Testing a 2-RDM bound against second-order perturbation theory: one C=N bond and one lone pair of the molecule CC1=NCN1

The molecule C₃H₆N₂ (SMILES CC1=NCN1, with its heavy atoms numbered from the left). Bond lengths in Å: C2–N3 1.30. We keep 6 electrons in 5 localized RHF/6-31G orbitals, and freeze the other 32. Filled in the mean field: 1 = σ(C2–N3), 2 = sp(N5), 3 = π(C2–N3). Empty: 4 = π*(C2–N3), 5 = σ*(C2–N3).

H = Σ h_pq E_pq + ½ Σ (pq|rs)(E_pq E_rs − δ_qr E_ps), where E_pq = a_p†a_q + b_p†b_q, and a and b annihilate up and down electrons. Our bounds are for this finite model, defined by these rounded integrals, with h_pq = h_qp, (pq|rs) = (qp|rs) = (rs|pq) and all others zero. Repulsion integrals under 2 were replaced by their mean field. All energies are in millihartree.
h11 = −3449, h22 = −2265, h33 = −2525, h44 = −2199, h55 = −2076, h12 = 27, h13 = 11, h15 = 68, h23 = 77, h24 = 71, h25 = 13, h34 = 34, h45 = 5
(11|11) = 811, (11|22) = 293, (11|33) = 556, (11|44) = 534, (11|55) = 724, (22|22) = 664, (22|33) = 274, (22|44) = 333, (22|55) = 296, (33|33) = 503, (33|44) = 478, (33|55) = 535, (44|44) = 511, (44|55) = 538, (55|55) = 701
(12|12) = 2, (13|13) = 63, (14|14) = 25, (15|15) = 168, (23|23) = 9, (24|24) = 44, (25|25) = 2, (34|34) = 142, (35|35) = 28, (45|45) = 39
(11|12) = −4, (11|15) = −39, (11|23) = 2, (11|24) = −56, (11|25) = −5, (11|34) = −28, (22|13) = −5, (22|15) = 28, (22|23) = −5, (22|24) = 104, (22|25) = 4, (22|34) = 40, (22|45) = −2, (33|12) = −2, (33|15) = −45, (33|23) = 8, (33|24) = −50, (33|25) = −3, (33|34) = −55, (44|12) = −3, (44|15) = 11, (44|23) = −7, (44|24) = −40, (44|25) = −3, (44|34) = 13, (55|12) = −4, (55|15) = −32, (55|24) = −57, (55|25) = −5, (55|34) = −22
(12|14) = −5, (12|35) = −5, (13|24) = −2, (13|25) = −9, (13|35) = −5, (13|45) = 44, (14|35) = 26, (14|45) = 6, (15|23) = −27, (15|24) = 3, (15|34) = 119, (23|24) = 3, (23|34) = −33, (24|25) = 2, (24|34) = 5, (25|45) = −8, (35|45) = 2

To see why a bound on the energy E of the lowest singlet is loose, we weaken the correlation. Let F = Σ ε_p n_p, where ε is the diagonal of the Fock matrix, and replace H by F + λ(H − F). Does the bound get the energy right to second order in λ, and which conditions make it do so? The variational 2-RDM (two-electron reduced density matrix) lower bound, or bootstrap, is a semidefinite program. Its unknowns are the one- and two-body moments (expectation values), and it minimizes ⟨H⟩ under conditions that the true state meets. The moments that it finds, the minimizer, need not be those of any state. They can be taken real, and averaged over spin rotations. We start with the sum rules ⟨N⟩ = 6, ⟨E_pq N⟩ = 6⟨E_pq⟩ and ⟨S²⟩ = 0, and with ⟨O†O⟩ ≥ 0 for every O that removes two electrons (the P condition), adds two (Q) or moves one (G). At each step we try further conditions, shortlist them by their results, and from that list keep the cheapest that gains at least half as much as the best, as λ → 0 when we aim at weak coupling and otherwise at λ = 1.

For orbital 1, say, α1 = a1†a1, β1 = b1†b1, α1′ = 1 − α1, n1 = E11, m1 = 2 − n1, and S1 is its spin. A configuration lists the number of electrons in each orbital. The upper bound comes from a trial state, here the lowest singlet eigenvector, at −10210.627. Its main configurations, with their weights rounded down, are 22200 96.0%, 22020 2.3%, 12111 0.88%, 02202 0.31%, 22110 0.14%, 20220 0.08%. Numbers are computed in floating point unless they are called proved. Proved bounds are rounded outwards. Unproved energies and gains can be off by 1 in their last digit, as we round them so that they add up. Working uses the printed numbers, an expectation value given without working uses the unrounded moments, and a 0 may be a small number rounded.

The ε_p = h_pp + Σ_i [2(pp|ii) − (pi|pi)], summed over filled i, are −1005, −478, −434, 280 and 836. The mean-field determinant has ⟨H⟩ = −10156.
Second-order perturbation theory lowers the energy by λ² times the sum over excitations of a squared matrix element divided by the rise in F. That is 4(26² − 26·119 + 119²)/2555 ≈ 18.38 for 13→45, 142²/1428 ≈ 14.12 for 33→44, 168²/3682 ≈ 7.67 for 11→55, 44²/1516 ≈ 1.28 for 22→44, 28²/2540 ≈ 0.31 for 33→55, 25²/2570 ≈ 0.24 for 11→44 and 0.06 for the rest, which add up to 42.06.

At λ = 1, ½ and ¼, the lowest singlet's energy less the determinant's, divided by λ², is −54.627, −47.037 and −44.337. The gaps that P, Q and G leave, divided by λ², are 1.211, 0.329 and 0.179. Their limit as λ → 0 comes from another semidefinite program, for the first- and second-order changes in the moments, and is 0.139. It isn't zero, so P, Q and G get even the second-order energy wrong.

Step 1. We aim at weak coupling, and look at λ = ¼, with the lowest eigenvector there as the trial state. We show a few of the moments, rounded, in units of 10⁻⁶. We mostly pick ones that differ a lot from the trial state's, or that a test below depends on.
moment | meaning | trial state | minimizer
m1m3 | holes in σ(C2–N3) times holes in π(C2–N3) | 479 | 626
m1n4 | holes in σ(C2–N3) times electrons in π*(C2–N3) | 506 | 651
m1n5 | holes in σ(C2–N3) times electrons in σ*(C2–N3) | 1053 | 1124
m3n5 | holes in π(C2–N3) times electrons in σ*(C2–N3) | 515 | 675
n4n5 | electrons in π*(C2–N3) times electrons in σ*(C2–N3) | 479 | 696
E51² | a pair from σ(C2–N3) to σ*(C2–N3) | −23966 | −24256
E41E53 | electrons from σ(C2–N3) to π*(C2–N3) and from π(C2–N3) to σ*(C2–N3) | 12300 | 11838
Against the trial state, the minimizer changes the terms of H that move no electrons by +0.015. Among the others, it saves most on moving two electrons from σ(C2–N3) and π(C2–N3) to π*(C2–N3) and σ*(C2–N3) (−0.016), then a pair from σ(C2–N3) to σ*(C2–N3) (−0.012), then a pair from sp(N5) to π*(C2–N3) (−0.010).
With K = n4 + n5 electrons excited, ⟨K(K − 1)⟩/⟨K⟩ would be 1 for double excitations alone. It is 1.00 in the trial state and 1.16 in the minimizer, whose excitations come in larger bunches.

To leading order, a double excitation's probability is the square of its amplitude, the moment that moves two electrons from given filled to given empty spin orbitals. So the sum of those squares, divided by half the number of excited electrons, should be at most 1 to that order. It is 0.998 in the trial state and 0.997 in the minimizer.

To find the numbered tests, we scan thousands of simple inequalities at the minimizer, and pick a few that it breaks, favouring short ones with a large estimated gain.

(1) X = α1′ + β4 − α5 takes integer values, so X(X − 1) ≥ 0.
⟨½X(X − 1)⟩ = ⟨α5 + α1′β4 − α1′α5 − β4α5⟩ = 393 + 191 − 388 − 217 = −21, which is impossible. The trial state gives 15.6.

Erdahl's T1 condition is ⟨O†O + OO†⟩ ≥ 0 for any sum O of products of three annihilators. The three-body terms cancel.
(2) This tests the amplitude for moving a pair from π*(C2–N3) to σ*(C2–N3) with the T1 operators u = a1a5b5 and v = a1a4b4, writing (u,v) for ⟨u†v + vu†⟩.
(u,u) = ⟨α1α5β5 + α1′α5′β5′⟩ = ⟨α1′ − α1′α5 − α1′β5 + α5β5⟩ = 391 − 388 − 174 + 161 = −10, which is already impossible
(v,v) = ⟨α1α4β4 + α1′α4′β4′⟩ = ⟨α1′ − α1′α4 − α1′β4 + α4β4⟩ = 391 − 134 − 191 + 814 = 880
(u,v) = ⟨a5†b5†b4a4⟩ = 100
For O = 11u − v, (O,O) = 121(−10) + 880 − 22(100) = −2530, which is impossible. The trial state gives 333.

T2 is like T1, but for products of a creator followed by two annihilators. T2′ extends T2 by letting each of its two squares add its own single annihilators, on any of the same orbitals, to O. Three sets in braces give the orbitals for each of O's three factors. Doublet or quartet limits O to that spin. We can ask that a few orbitals have a positive reduced density matrix, with only the electron numbers and spins that the other orbitals can complete. Its higher moments are new unknowns, shared with any other condition on those orbitals.
A condition's cost is its number of Lagrange multipliers: one for an equation or inequality, and r(r + 1)/2 for each spin block with r rows, which makes 1000 for P, Q and G.
Several candidates are chosen in advance, with each factor on all the filled or all the empty orbitals. They include two blocks of T2′ that we already expect, together, to get the second order right. To search for good orbitals for another condition, we estimate the gains of many choices at the λ that we look at, solve with up to three of the most promising, and list the best at that λ. Other candidates may just take the orbitals of a numbered test. In all we solve with 13 conditions, and list 12.
condition | cost | gap/λ² at 1 | at ½ | at ¼ | as λ → 0
(1) for every choice of orbitals | 30 | 1.208 | 0.309 | 0.161 | 0.136
quartet T1 | 55 | 1.211 | 0.329 | 0.179 | 0.139
(2) for every choice of orbitals | 60 | 1.203 | 0.296 | 0.152 | 0.129
T1 on {1,2,3}{4,5}{4,5} | 84 | 1.055 | 0.248 | 0.112 | 0.082
T2 on {1,2,3}†{4,5}{4,5} | 84 | 1.211 | 0.329 | 0.179 | 0.139
T2′ on {4,5}†{1}{4,5} | 115 | 1.082 | 0.279 | 0.138 | 0.106
T2′ on {1,2,3}†{4,5}{4,5} | 259 | 1.120 | 0.292 | 0.143 | 0.102
density matrices of {1,3,5}, {1,4,5} and {3,4,5} | 273 | 0.808 | 0.151 | 0.036 | 0.004
T2′ on {4,5}†{1,2,3}{1,2,3} | 427 | 1.159 | 0.315 | 0.161 | 0.110
density matrix of {1,3,4,5} | 475 | 0.156 | 0.036 | 0.010 | 0.000
T2′ on {1,2,3}†{4,5}{4,5} plus T2′ on {4,5}†{1,2,3}{1,2,3} | 686 | 1.097 | 0.258 | 0.089 | 0.000
T2 on {1,2,3}†{1,2,3}{4,5} | 837 | 0.780 | 0.187 | 0.077 | 0.045
The cheapest that gets the second order right, to these digits, is the density matrix of {1,3,4,5}. We keep the density matrices of {1,3,5}, {1,4,5} and {3,4,5}.

Step 2. We aim at full strength, and look at λ = 1. The unit is now 10⁻⁴.
moment | meaning | trial state | minimizer
m3 | holes in π(C2–N3) | 600 | 619
m1n5 | holes in σ(C2–N3) times electrons in σ*(C2–N3) | 227 | 241
m3n4 | holes in π(C2–N3) times electrons in π*(C2–N3) | 1087 | 1133
E43² | a pair from π(C2–N3) to π*(C2–N3) | −3047 | −3117
E13E54 | electrons from π(C2–N3) to σ(C2–N3) and from π*(C2–N3) to σ*(C2–N3) | −39 | −46
Against the trial state, the minimizer changes the terms of H that move no electrons by +1.76. Among the others, it saves most on moving a pair from π(C2–N3) to π*(C2–N3) (−1.00), then a pair from σ(C2–N3) to σ*(C2–N3) (−0.99), then two electrons from σ(C2–N3) and π(C2–N3) to π*(C2–N3) and σ*(C2–N3) (−0.48).

(3) This tests the amplitude for moving two electrons from π(C2–N3) and π*(C2–N3) to σ(C2–N3) and σ*(C2–N3) with the T2 operators u = b3†a1a5, v = b1†a1a4 and w = b1†a3a5.
(u,u) = ⟨α1β3′α5 + α1′β3α5′⟩ = ⟨α1′ − α1′β3′ − α1′α5 + β3′α5⟩ = 84 − 36 − 79 + 35 = 4
(v,v) = ⟨α1β1′α4 + α1′β1α4′⟩ = ⟨α1′ − α1′β1′ − α1′α4 + β1′α4⟩ = 84 − 39 − 23 + 35 = 57
(w,w) = ⟨β1′α3α5 + β1α3′α5′⟩ = ⟨α3′ − β1′α3′ + β1′α5 − α3′α5⟩ = 310 − 36 + 42 − 22 = 294
(u,v) = ⟨−a5†b1†b3a4⟩ = 18
(u,w) = ⟨−a3†b3†b1a1⟩ = −25
(v,w) = ⟨a3†a5†a4a1⟩ = −117
For O = 7u − 4v − w, (O,O) = 49(4) + 16(57) + 294 − 56(18) − 14(−25) + 8(−117) = −192, which is impossible. The trial state gives 63. Mixing in 192/255 ≈ 75% of the trial state would repair it, so alone it can close at most that much of the gap.

Braces limit O to some orbitals.
We solve with 11 conditions, and list 7.
condition | cost | gap/λ² at 1 | at ½ | at ¼ | as λ → 0
(3) alone | 1 | 0.731 | 0.151 | 0.036 | 0.004
T1 on {1,2,3}{4,5}{4,5} | 84 | 0.761 | 0.147 | 0.036 | 0.004
quartet T2 on {1,4,5}†{1,4,5}{3,4,5} | 171 | 0.515 | 0.122 | 0.031 | 0.003
T1 on {1,3,4,5} | 220 | 0.577 | 0.129 | 0.031 | 0.003
T2′ on {4,5}†{1,2,3}{1,2,3} | 427 | 0.797 | 0.150 | 0.035 | 0.000
T2 on {1,5}†{1,3,4}{3,4,5} | 484 | 0.595 | 0.131 | 0.032 | 0.003
T2 on {1,2,3}†{1,2,3}{4,5} | 837 | 0.636 | 0.136 | 0.033 | 0.003
The cheapest that gets the second order right, to these digits, is T2′ on {4,5}†{1,2,3}{1,2,3}. We keep quartet T2 on {1,4,5}†{1,4,5}{3,4,5}.

Step 3. We aim at full strength, and look at λ = 1.
moment | meaning | trial state | minimizer
m1m2 | holes in σ(C2–N3) times holes in sp(N5) | 1 | 8
m2n5 | holes in sp(N5) times electrons in σ*(C2–N3) | 1 | 9
S1·S5 | spin correlation of σ(C2–N3) and σ*(C2–N3) | −53 | −57
E43² | a pair from π(C2–N3) to π*(C2–N3) | −3047 | −3066
E51E43 | electrons from σ(C2–N3) to σ*(C2–N3) and from π(C2–N3) to π*(C2–N3) | −1705 | −1772
Against the trial state, the minimizer changes the terms of H that move no electrons by +1.13. Among the others, it saves most on moving two electrons from σ(C2–N3) and π(C2–N3) to π*(C2–N3) and σ*(C2–N3) (−1.24).

We solve with 6 conditions, and list 5.
condition | cost | gap/λ² at 1 | at ½ | at ¼ | as λ → 0
T2′ on {1,2,3}†{4,5}{4,5} | 259 | 0.468 | 0.107 | 0.028 | 0.001
T2′ on {4,5}†{1,2,3}{1,2,3} | 427 | 0.489 | 0.112 | 0.029 | 0.000
T2 on {1,2,3}†{1,2,3}{4,5} | 837 | 0.498 | 0.120 | 0.030 | 0.002
all of T1 | 875 | 0.375 | 0.082 | 0.020 | 0.000
T2′ on {2,3,4}†{1,5}{2,3,4} | 1252 | 0.373 | 0.085 | 0.021 | 0.001
The cheapest that gets the second order right, to these digits, is T2′ on {4,5}†{1,2,3}{1,2,3}. We keep all of T1.

Step 4. We aim at full strength, and look at λ = 1.
moment | meaning | trial state | minimizer
m1 | holes in σ(C2–N3) | 161 | 165
n5 | electrons in σ*(C2–N3) | 163 | 168
S1·S5 | spin correlation of σ(C2–N3) and σ*(C2–N3) | −53 | −57
E51² | a pair from σ(C2–N3) to σ*(C2–N3) | −1154 | −1170
E51E43 | electrons from σ(C2–N3) to σ*(C2–N3) and from π(C2–N3) to π*(C2–N3) | −1705 | −1758
Against the trial state, the minimizer changes the terms of H that move no electrons by +0.90. Among the others, it saves most on moving two electrons from σ(C2–N3) and π(C2–N3) to π*(C2–N3) and σ*(C2–N3) (−1.01).

We solve with 8 conditions, and list 5.
condition | cost | gap/λ² at 1 | at ½ | at ¼ | as λ → 0
T1 on {1,2,3}{1,2,3}{4,5} | 192 | 0.375 | 0.082 | 0.020 | 0.000
T2′ on {1,2,3}†{4,5}{4,5} | 259 | 0.364 | 0.079 | 0.019 | 0.000
density matrix of {1,3,4,5} | 475 | 0.137 | 0.032 | 0.009 | 0.000
T2 on {1,2,3}†{1,2,3}{4,5} | 837 | 0.375 | 0.082 | 0.020 | 0.000
T2 on {1,3,4,5} | 2380 | 0.316 | 0.077 | 0.019 | 0.000
We keep the density matrix of {1,3,4,5}.

At λ = 1 the gap is now 0.137, and the error in the second-order energy has gone from 0.139 to 0.000. Leaving out each addition in turn would lose 0.000, 0.000, 0.019 and 0.238 at λ = 1. For comparison, P, Q and G would leave 0.414 with all of T1 at a cost of 875, or 0.015 with all of T2′ at a cost of 10455.

For the conditions that we kept, the Lagrange multipliers write H as a constant plus terms with nonnegative expectation values (a sum-of-squares certificate, too long to print). Rounding them and the trial state, checking in exact arithmetic and rounding the result outwards proves −10210.765 ≤ E ≤ −10210.627.
Evaluating the certificate in the trial state shows where the remaining gap is, rounded so as to add up: 0.007 in Q, 0.079 in G, 0.001 in the density matrices of {1,3,5}, {1,4,5} and {3,4,5}, 0.013 in all of T1 and 0.037 in the density matrix of {1,3,4,5}. The other conditions have under 0.001 each.